Counting the levels of ON¹⁴⁺ under −8 at R = 2

An electron in ℝ³ has H = −½Δ − 8/r_A − 7/r_B in atomic units, with A and B fixed 2 apart. How many states, not counting spin, lie below E = −8?

Intervals for energies are rounded outwards (lower ends down, upper ends up). The percentage comes from the printed numbers.

The united atom, of charge 15, has n < 15/4 there, or 1 + 4 + 9 = 14 states. The classical phase space holds 10.8. None of this is a proof.

With ξ = (r_A+r_B)/2, η = (r_B−r_A)/2 and axial angular momentum ±m, 2r_Ar_B(H + 8) splits into
X = −∂(ξ²−1)∂ + m²/(ξ²−1) + 16(ξ²−1) − 30ξ and Y = −∂(1−η²)∂ + m²/(1−η²) + 16(1−η²) − 2η.
Its positive prefactor keeps the number of negative directions, so each pair of eigenvalues with αᵢ + βⱼ < 0 is one level under −8, whose united-atom name has l = j+m and n = i+l+1. On Laguerre and Legendre series X and Y are diagonal plus squares. Dropping all squares gives αᵢ ≥ 8(2i+m+1) − m²/4 − 40.3125 and βⱼ ≥ l(l+1) − 2. Keeping the squares among the first N and L coefficients raises these floors, and setting the other coefficients to zero gives ceilings. That brackets the number of levels at each m:
N | L | m=0 | m=1 | m≥2 | states | time
0 | 0 | 0–12 | 0–6 | 0–3 | 0–30 | 1 ms
2 | 3 | 5–9 | 2–5 | 0–1 | 9–21 | 3 ms
3 | 5 | 6–7 | 2 | 0 | 10–11 | 3 ms
4 | 7 | 6 | 2 | 0 | 10 | 4 ms

Here are the eigenvalues, each certified to a unit in its last place, and the last β with which each α has a negative sum. All of them grow with m, so the first empty m ends the list.
m = 0: α = −25.3, −12.4, 4.7, …; β = 5.2, 8.6, 16.0, 20.5, 28.4, …. −25.3 pairs up to 20.5 (1sσ to 4fσ); −12.4 pairs up to 8.6 (2sσ, 3pσ).
m = 1: α = −20.1, −4.8, …; β = 12.2, 15.0, 21.4, …. −20.1 pairs up to 15.0 (2pπ, 3dπ).
m = 2: α = −14.6, …; β = 18.7, …. No sum is negative.
That makes exactly 6 + 2×(2) = 10 states.

Compared with the united atom, 4fσ has sunk below −8 while 3sσ, 3pπ and 3dδ have risen above −8. The last level in is 3pσ, in [−9.44, −9.43], and the first out is 4fπ, in [−7.61, −7.60]. Phase space was 8.0% too high.

At R = 1, X's last terms become 4(ξ²−1) − 15ξ, and Y's 4(1−η²) − η.
m = 0: α = −15.2, −9.1, 0.2, …; β = 2.1, 3.8, 8.1, 14.0, 22.0, …. −15.2 pairs up to 14.0 (1sσ to 4fσ); −9.1 pairs up to 8.1 (2sσ to 4dσ).
m = 1: α = −13.8, −5.4, 5.4, …; β = 5.0, 8.3, 14.2, …. −13.8 pairs up to 8.3 (2pπ, 3dπ); −5.4 pairs up to 5.0 (3pπ).
m = 2: α = −11.9, −1.8, …; β = 9.4, 14.6, …. −11.9 pairs up to 9.4 (3dδ).
m = 3: α = −9.8, …; β = 15.5, …. No sum is negative.
That makes exactly 7 + 2×(3 + 1) = 15 states. From R = 2, the list gains 3dδ, 3pπ and 4dσ.

At R = 4, X's last terms become 64(ξ²−1) − 60ξ, and Y's 64(1−η²) − 4η.
m = 0: α = −47.0, −18.4, 14.5, …; β = 11.2, 18.7, 39.2, 45.4, 60.4, …. −47.0 pairs up to 45.4 (1sσ to 4fσ); −18.4 pairs up to 11.2 (2sσ).
m = 1: α = −33.8, −2.9, …; β = 26.4, 33.3, 51.7, …. −33.8 pairs up to 33.3 (2pπ, 3dπ).
m = 2: α = −20.4, …; β = 41.5, …. No sum is negative.
That makes exactly 5 + 2×(2) = 9 states. From R = 2, the list loses 3pσ.